Bose–Bose mixture on the Shastry–Sutherland lattice at filling 1/2 + 1/2

Each site of the infinite Shastry–Sutherland lattice (a square lattice with orthogonal diagonals in every second square) holds any number of bosons a and b, with n = n_a + n_b. A site has 4 square bonds and 1 diagonal bond.
H = −Σ_square K_ij − Σ_diagonal K_ij + Σ u_i, with K_ij = a_i†a_j + b_i†b_j + h.c. and u = 20n_a(n_a − 1) + 20n_b(n_b − 1) + 10n_a n_b.
Bound e, the lowest energy per site at mean density ⟨n_a⟩ = 1/2 and ⟨n_b⟩ = 1/2.

Bounds and percentage ranges are rounded outwards (lower ends down, upper ends up). Gaps and other percentages come from the printed numbers.

Anderson's bound writes H as a sum of overlapping cluster Hamiltonians h, each at least its lowest level. Single bonds need no chemical potential here. Each h conserves N = Σ n, so small N can be diagonalized (levels at or near the minimum are rounded down, to certified floors). For the tail of large N, h is bounded by a sum of one-site floors, since ±K_ij ≤ n_i + n_j, and minimizing over the composition gives u ≥ (25/2)n² − 20n.
A square bond has h = −K₁₂ + 0.2(u₁ + u₂). On |a, b⟩, |ab, 0⟩ (symmetrized) it is [0, −2; −2, 2]. For N = 0…3 the lowest levels, with their (N_a, N_b), are 0, −1 (1, 0), −1.2361 (1, 1), 0.507 (2, 1). For whole n the floor is 2.5n² − 5n ≥ 3n − 6 on each end, so h ≥ 3N − 12, which is at least 0 from N = 4 on.
A diagonal bond has the same h as a square bond.
So e ≥ 2 × (−1.2361) + 1/2 × (−1.2361) ≥ −3.091.

For the star of bonds around a site, let h be 0.54u − 2.12n at the centre, plus the mean of 0.37u − 0.87n − 2K over its 4 square neighbours, plus 0.09u − 0.22n − 0.5K for its diagonal neighbour. For N = 0…9 the lowest levels, with their (N_a, N_b), are 0, −2.637 (1, 0), −3.613 (1, 1), −4.122 (2, 1), −4.527 (2, 2), −4.703 (3, 2), −4.7058 (3, 3), −4.376 (4, 3), −3.868 (4, 4), −3.12 (5, 4), and none is below −2.266 from there to N = 13. For whole n the floor is 6.75n² − 15.42n ≥ 3n − 11.67 on the centre, 1.15625n² − 2.5675n ≥ 3n − 6.51 on each of 4 tips and 1.125n² − 2.52n ≥ 3n − 6.54 on one tip, so h ≥ 3N − 44.25, which is at least −2.25 from N = 14 on. The stars add up to H with u replaced by u − 3.21n, so e ≥ 3.21 − 4.7058 ≥ −1.496.

Trial states bound e from above. The best Gutzwiller product of one-site states that was found has probabilities P(0), P(1), … ≈ 0.142, 0.718, 0.139, 0.001, <0.001, … with |⟨a⟩| = 0.51 and |⟨b⟩| = 0.51. From its unrounded amplitudes, on-site energy 1.676 and hopping −2.58 give e ≤ −0.904. Products of clusters of 2 sites, holding all the diagonal bonds, give −0.938. Those of 3 sites, holding 1/3 of the square bonds and 2/3 of the diagonal bonds, give −0.982.

In the table, a cluster's bonds first have equal weights within a class, each with its share of its ends. Then each u, n_a, n_b and bond gets its own weight. The chemical potential is optimized for every entry. Sectors up to the listed N (lower for a row's smaller clusters) are certified one by one, on symmetric states, which hold the lowest level by Perron–Frobenius. An asterisk means that the tail's floor is reached, so a higher N could do better. The stars worked out above go to a higher N than their row, and prove more. Gaps from the reweighted bounds to −0.982 are relative to T = 2.63, the size of the hopping energy in the cluster product.
clusters | sites | N ≤ | states in the largest sector | e ≥ (equal) | e ≥ (reweighted) | gap | seconds
bonds | 2, 2 | 18 | 50 | −3.091 | −3.091 | 80% | 1
pairs of adjacent bonds of one class + diagonal bonds | 3, 2 | 7 | 78 | −2.326 | −2.294 | 50% | 0.4
triangles | 3 | 7 | 78 | −2.036 | −2.029 | 40% | 0.3
4-rings + diagonal bonds | 4, 2 | 8 | 177 | −2.166 | −2.166 | 45% | 0.4
two triangles on one bond | 4 | 8 | 349 | −1.836 | −1.831 | 32% | 0.7
stars | 6 | 12 | 13763 | −1.507* | −1.497* | 20% | 11

For the stars, leaving the weights of n or of u unoptimized gives −1.507 or −1.506. With all weights free, also making equivalent sites agree on every P(n) up to n = 4 gives −1.487. Thus −1.487 ≤ e ≤ −0.982, and the Gutzwiller bound is too high by 2.9% to 23% of T.

With the hopping scaled by s, using reweighted two triangles on one bond:
s | e ≥ | Gutzwiller e ≤
1/4 | −0.102 | 0.000
1/2 | −0.451 | −0.006
3/4 | −1.052 | −0.331
5/4 | −2.718 | −1.600
3/2 | −3.674 | −2.376
2 | −5.713 | −4.095
As e is concave in s, the true hopping energy at s = 1 is at least (−5.713 + 0.982)/1 = −4.731 and at most (−0.982 + 0.102)/0.75 < −1.173.